The lowest level of charges 7 and 4 in a plane at R = 0.16, by local energies

In atomic units and in the 2D continuum, one electron has h = −∇²/2 − 7/r₁ − 4/r₂, with the two centres fixed 0.16 apart. Bound its lowest energy E.

Final and intermediate bounds are rounded outwards (lower ones down, upper ones up), with their coefficients and those of P rounded in the safe direction. Gaps come from the printed bounds.

1. The united atom. Giving the centres 7/11 and 4/11 of the kinetic energy makes h an average of two atoms of charge 11, whose lowest level here has n = 1/2: E ≥ −11²/(1/2) = −242.

2. Separation. Put ξ = (r₁ + r₂)/0.16, η = (r₂ − r₁)/0.16, x = (1 − η)/2 and ψ = (ξ + c)^σ·e^(βη − pξ)P(x), with σ = 1.76/(2p) − 1/2. Then hψ/ψ + 2p²/0.16² = (GP/P − f)/(2r₁r₂), where y = 1/(ξ + c),
f = σ[2pc + σ − 2(p(c² − 1) + c(σ − 1/2))y + (σ − 1)(c² − 1)y²] and GP = x(1 − x)(4(p² − β²)P + 4βP′ − P″) + (1 − 2x)((β − 0.48)P − (1/2)P′).
By Barta's inequality, P > 0 and GP ≥ P·max f prove that h is at least −2p²/R², with R the distance between the centres. P comes from the power series, and a polynomial is nonnegative on [0, 1] if its coefficients' running sums are.
At p = 1.39, σ = 1.76/2.78 − 1/2 ≈ 0.13309, and c = 1 gives f ≤ 0.388 + 0.098y ≤ 0.437 for 0 < y ≤ 1/2.
With β = 0.6, P = 1 − 0.7x + 1.3x² has GP − 0.437P = 0.033 − 0.0097x + 2.18562x² + 6.0248x³ − 8.17492x⁴, with running sums 0.033, 0.0233, 2.20892, 8.23372, 0.0588.
So E ≥ −2·1.39²/0.16² = −19321/128 ≥ −150.946.
At p = 1.297, σ = 1.76/2.594 − 1/2 ≈ 0.17849, and c = 1.1 gives f ≤ 0.5412 + 0.0291y − 0.0307y² ≤ 0.5481 for 0 < y ≤ 1/2.1.
With β = 0.6, P = 1 − 0.857x + 0.834x² − 0.077x³ + 0.251x⁴ has GP − 0.5481P = 0.0004 − 0.0000823x + 0.000776148x² + 0.011625376x³ + 2.072897304x⁴ − 0.735101792x⁵ − 1.327497836x⁶, with running sums 0.0004, 0.0003177, 0.001093848, 0.012719224, 2.085616528, 1.350514736, 0.0230169.
So E ≥ −2·1.297²/0.16² ≥ −131.423.
At p = 1.285, σ = 1.76/2.57 − 1/2 ≈ 0.18482, and c = 1.1 gives f ≤ 0.5567 + 0.0285y − 0.0316y² ≤ 0.5632 for 0 < y ≤ 1/2.1.
With β = 0.6, P = 1 − 0.887x + 0.767x² − 0.133x³ + 0.184x⁴ + 0.043x⁵ + 0.042x⁶ has GP − 0.5632P = 0.0003 + 0.0012184x + 0.0026793x² + 0.0054102x³ + 0.0024612x⁴ + 0.0126557x⁵ + 0.8436147x⁶ − 0.6200449x⁷ − 0.2169258x⁸, with running sums 0.0003, 0.0015184, 0.0041977, 0.0096079, 0.0120691, 0.0247248, 0.8683395, 0.2482946, 0.0313688.
So E ≥ −2·1.285²/0.16² = −66049/512 ≥ −129.002.

3. The reverse inequality. If GP ≤ fP everywhere, ψ is a trial state with energy at most −2p²/0.16². With c = 1.1, p = 1.273 gives f ≥ 0.57228 + 0.02764y − 0.03249y² ≥ 0.5722.
With β = 0.6, P = 1 − 0.904x + 0.713x² − 0.168x³ + 0.137x⁴ + 0.011x⁵ + 0.018x⁶ + 0.003x⁷ has GP − 0.5722P = −0.0002 − 0.0016952x − 0.001647464x² − 0.004048828x³ + 0.005564404x⁴ − 0.00220882x⁵ − 0.007386216x⁶ − 0.032181788x⁷ − 0.12675174x⁸ − 0.015126348x⁹, with running sums −0.0002, −0.0018952, −0.003542664, −0.007591492, −0.002027088, −0.004235908, −0.011622124, −0.043803912, −0.170555652, −0.185682.
So E ≤ −2·1.273²/0.16² ≤ −126.603.

Result: −129.002 ≤ E ≤ −126.603. Relative to the trial state's total binding, 126.603, the gaps are 91.1% (united atom), 19.2% (P of degree 2), 3.8% (P of degree 4) and 1.9% (P of degree 6). Numerical separation gives −128.176 (uncertified), 0.826 above the lower bound and 1.573 below the upper. At p = 1.285, the best functions of ξ and η would have max f ≈ 0.56298 and min GP/P ≈ 0.57196 (uncertified), where the proof has 0.5632 for both.
With the centres' own energy 28/0.16, the total lies between 45.998 and 48.397, at least 143.998 above the separated limit −98.

Second case. One electron has h = −∇²/2 − 7/r₁ − 4/r₂, with the two centres fixed 0.24 apart.

1. The united atom. As in the last case.

2. Separation. Put ξ = (r₁ + r₂)/0.24, η = (r₂ − r₁)/0.24, x = (1 − η)/2 and ψ = (ξ + c)^σ·e^(βη − pξ)P(x), with σ = 2.64/(2p) − 1/2. Then hψ/ψ + 2p²/0.24² = (GP/P − f)/(2r₁r₂), where y = 1/(ξ + c),
f = σ[2pc + σ − 2(p(c² − 1) + c(σ − 1/2))y + (σ − 1)(c² − 1)y²] and GP = x(1 − x)(4(p² − β²)P + 4βP′ − P″) + (1 − 2x)((β − 0.72)P − (1/2)P′).
At p = 2.2, σ = 2.64/4.4 − 1/2 = 0.1, and c = 1 gives f ≤ 0.45 + 0.08y ≤ 0.49 for 0 < y ≤ 1/2.
With β = 1, P = 1 − 0.5x + 4.1x² has GP − 0.49P = 0.04 + 0.105x + 27.579x² + 35.56x³ − 62.976x⁴, with running sums 0.04, 0.145, 27.724, 63.284, 0.308.
So E ≥ −2·2.2²/0.24² = −3025/18 ≥ −168.056.
At p = 1.88, σ = 2.64/3.76 − 1/2 ≈ 0.20213, and c = 1 gives f ≤ 0.801 + 0.121y ≤ 0.862 for 0 < y ≤ 1/2.
With β = 1.1, P = 1 − 0.97x + 1.25x² + 0.28x³ + 1.05x⁴ has GP − 0.862P = 0.003 + 0.01714x − 0.013572x² + 0.071712x³ + 21.846428x⁴ − 12.118848x⁵ − 9.76248x⁶, with running sums 0.003, 0.02014, 0.006568, 0.07828, 21.924708, 9.80586, 0.04338.
So E ≥ −2·1.88²/0.24² = −2209/18 ≥ −122.723.
At p = 1.86, σ = 2.64/3.72 − 1/2 ≈ 0.20968, and c = 1 gives f ≤ 0.824 + 0.122y ≤ 0.885 for 0 < y ≤ 1/2.
With β = 1.2, P = 1 − 0.81x + 0.91x² + 0.27x³ + 0.75x⁴ + 0.74x⁵ has GP − 0.885P = 0.01845x + 0.026146x² − 0.006102x³ + 0.128874x⁴ + 24.717932x⁵ − 18.551184x⁶ − 5.978016x⁷, with running sums 0, 0.01845, 0.044596, 0.038494, 0.167368, 24.8853, 6.334116, 0.3561.
So E ≥ −2·1.86²/0.24² = −120.125.
At p = 1.839, σ = 2.64/3.678 − 1/2 ≈ 0.21778, and c = 1.07 gives f ≤ 0.9045 + 0.0155y − 0.0246y² ≤ 0.9070 for 0 < y ≤ 1/2.07.
With β = 1.2, P = 1 − 0.86x + 0.72x² + 0.33x⁴ + 0.26x⁵ + 0.26x⁶ has GP − 0.9070P = 0.003 + 0.026904x − 0.00973224x² + 0.04974072x³ + 0.03235752x⁴ − 0.04048428x⁵ + 9.70364212x⁶ − 7.7376x⁷ − 2.01959784x⁸, with running sums 0.003, 0.029904, 0.02017176, 0.06991248, 0.10227, 0.06178572, 9.76542784, 2.02782784, 0.00823.
So E ≥ −2·1.839²/0.24² ≥ −117.428.

3. The reverse inequality. If GP ≤ fP everywhere, ψ is a trial state with energy at most −2p²/0.24². With c = 1.07, p = 1.824 gives f ≥ 0.92315 + 0.01402y − 0.02517y² ≥ 0.9231.
With β = 1.5, P = 1 − 0.286x + 0.263x² + 0.106x³ + 0.118x⁴ + 0.087x⁵ + 0.055x⁶ + 0.024x⁷ has GP − 0.9231P = −0.0001 − 0.0021694x − 0.002439844x² − 0.006409304x³ − 0.004086728x⁴ − 0.006834852x⁵ − 0.019135524x⁶ − 0.023087328x⁷ − 1.178985024x⁸ − 0.103389696x⁹, with running sums −0.0001, −0.0022694, −0.004709244, −0.011118548, −0.015205276, −0.022040128, −0.041175652, −0.06426298, −1.243248004, −1.3466377.
So E ≤ −2·1.824²/0.24² = −115.52.

Result: −117.428 ≤ E ≤ −115.52. Relative to the trial state's total binding, 115.52, the gaps are 109% (united atom), 45.5% (P of degree 2), 6.2% (P of degree 4), 4.0% (P of degree 5) and 1.7% (P of degree 6). Numerical separation gives −116.082 (uncertified). At p = 1.839, the best functions of ξ and η would have max f ≈ 0.90639 and min GP/P ≈ 0.92918 (uncertified), where the proof has 0.9070 for both.
With the centres' own energy 28/0.24, the total lies between −0.762 and 1.147, at least 97.238 above the separated limit −98.